The scattering parameter of the finite-range potential (1 − 2r)²/r in the d wave, bounded by its Born series

In the continuum in three dimensions, H = −∇² + g v(r) (ħ = 1, mass ½), with v(r) = (1 − 2r)²/r for r < 1 and v = 0 beyond. At zero energy and ℓ = 2 the radial function R approaches r² − a/r³. How tightly do N Born terms confine a at g = −36 and g = 500, and what changes with ℓ = 3?

Bounds are rounded outwards (lower ones down, upper ones up), as is the limit on the eigenvalues x, but coefficients in formulas go to the nearest. Percentages, except shares of μ, come from the printed numbers.

Expand R/r² = Σ(−g)ⁿfₙ from the free solution f₀ = 1. Later orders are bounded and solve −fₙ₊₁″ − 6fₙ₊₁′/r = v fₙ with fₙ₊₁′(1) = −5fₙ₊₁(1). Then a = m₀g − m₁g² + m₂g³ − …, with mₙ = fₙ₊₁(1).

v f₀ = 1/r − 4 + 4r
f₁ = 1/15 − r/6 + 2r²/7 − r³/6
m₀ = 2/105 ≈ 0.01904762
v f₁ = 1/(15r) − 13/30 + 128r/105 − 83r²/42 + 38r³/21 − 2r⁴/3
f₂ = 11/4200 − r/90 + 13r²/420 − 16r³/315 + 83r⁴/1512 − 19r⁵/525 + r⁶/99
m₁ = 7/14850 ≈ 0.0004713805
v f₂ = 11/(4200r) − 34/1575 + 541r/6300 − 23r²/105 + 2887r³/7560 − 4337r⁴/9450 + 38923r⁵/103950 − 3208r⁶/17325 + 4r⁷/99
f₃ = 1/12250 − 11r/25200 + 17r²/11025 − 541r³/151200 + 23r⁴/3780 − 2887r⁵/378000 + 4337r⁶/623700 − 38923r⁷/8731800 + 401r⁸/225225 − 2r⁹/6237
m₂ = 27121/2270268000 ≈ 0.00001194617
m₃ ≈ 3.037255×10⁻⁷, m₄ ≈ 7.725841×10⁻⁹, m₅ ≈ 1.965371×10⁻¹⁰, m₆ ≈ 4.999765×10⁻¹²

These are moments of a positive measure μ on the eigenvalues x of the Birman–Schwinger kernel K = √v (−∇²)⁻¹ √v, and a = ∫ g dμ/(1 + gx). Here Tr K = 1/15 ≈ 0.066667 and Tr K³ = 23/1323000 ≈ 0.000017385, which exceeds each x³, so 0 < x < 1/38. For g > −38, Jensen's inequality for dμ shows that (2g/105)/(1 + 49g/1980) is below a for repulsion and above it for attraction. For x dμ it gives a ≤ 2g/105 − (7g²/14850)/(1 + 27121g/1070160). For (1 − 38x)dμ, whose mean is (m₁ − 38m₂)/(m₀ − 38m₁) = 19781/1288560, it gives a ≥ 0.00272448g/(1 + 19781g/1288560) + 0.0163231g/(1 + g/38). With m₀m₂ − m₁² ≈ 5.3465×10⁻⁹, m₀m₃ − m₁m₂ ≈ 1.5406×10⁻¹⁰ and m₁m₃ − m₂² ≈ 4.5939×10⁻¹³, the two-point Gauss rule sharpens the first formula to (2g/105 + 0.0000774758g²)/(1 + 0.0288150g + 0.0000859237g²). Decimals are shown rounded, while these formulas, the Born sums and the bounds use unrounded ones. The tables use such rules for N moments, fixing nodes at the ends of the range as needed (Radau, Lobatto), and gaps are relative to a as found by direct integration.

At g = −36 the sector has no bound state, since 36 < 38:
N | Born sum | lower | upper | gap
1 | −0.6857 | −13.03 | −0.68 | 156%
2 | −1.297 | −12.30 | −6.28 | 76%
3 | −1.854 | −11.39 | −7.65 | 47%
4 | −2.364 | −9.82 | −7.9075 | 24%
5 | −2.831 | −8.002 | −7.91273 | 1.1%
6 | −3.259 | −7.9213 | −7.913227 | 0.10%
7 | −3.651 | −7.9144 | −7.913294 | 0.014%
Direct integration (uncertified) gives −7.913307, so the four-term sum misses by 70% and the Gauss rule by 0.073%.

At g = 500 the series diverges, its radius being below m₀/m₁ ≈ 40.41:
N | Born sum | lower | upper | gap
1 | 9.524 | 0.672 | 9.53 | 1120%
2 | −108.3 | 0.712 | 1.201 | 62%
3 | 1385 | 0.733 | 0.905 | 22%
4 | −17600 | 0.7832 | 0.880 | 12%
5 | 223800 | 0.7840 | 0.7930 | 1.1%
6 | −2847000 | 0.7879 | 0.7923 | 0.56%
7 | 3.621×10⁷ | 0.78818 | 0.7901 | 0.24%
Direct integration (uncertified) gives 0.78903, so the upper bound has 94% of the slack at N = 4. The hard sphere's a ≤ 1 beats the upper bound up to N = 2.

With ℓ = 3, R approaches r³ − a/r⁴, R/r³ = Σ(−g)ⁿfₙ, f₀ = 1 and −fₙ₊₁″ − 8fₙ₊₁′/r = v fₙ with fₙ₊₁′(1) = −7fₙ₊₁(1):
v f₀ = 1/r − 4 + 4r
f₁ = 1/21 − r/8 + 2r²/9 − 2r³/15
m₀ = 29/2520 ≈ 0.01150794
v f₁ = 1/(21r) − 53/168 + 115r/126 − 137r²/90 + 64r³/45 − 8r⁴/15
f₂ = 689/529200 − r/168 + 53r²/3024 − 23r³/756 + 137r⁴/3960 − 16r⁵/675 + 4r⁶/585
m₁ = 691/3783780 ≈ 0.0001826216
v f₂ = 689/(529200r) − 2953/264600 + 24631r/529200 − 47r²/378 + 18827r³/83160 − 9833r⁴/34650 + 46339r⁵/193050 − 1072r⁶/8775 + 16r⁷/585
f₃ = 443/16052400 − 689r/4233600 + 2953r²/4762800 − 24631r³/15876000 + 47r⁴/16632 − 18827r⁵/4989600 + 9833r⁶/2702700 − 46339r⁷/18918900 + 134r⁸/131625 − r⁹/5265
m₂ ≈ 3.007255×10⁻⁶
m₃ ≈ 4.983258×10⁻⁸
Now Tr K = 1/21 ≈ 0.047619 and Tr K² = 89/264600 ≈ 0.00033636, so 0 < x < 1/54. For g > −54, 0.00489304g/(1 + 0.0122876g) + 0.00661490g/(1 + g/54) ≤ a ≤ 29g/2520 − (691g²/3783780)/(1 + 0.0164671g). At g = −36 that is −1.031 ≤ a ≤ −0.9955, around the integrated −0.999139, a gap of 3.6% instead of 47%. The Gauss rule (29g/2520 + 0.0000397312g²)/(1 + 0.0193217g + 0.0000452995g²) gives a ≤ −0.999082. Numerically, the largest x is 1/60.26 instead of 1/39.31, and its share of μ 95% instead of 97%.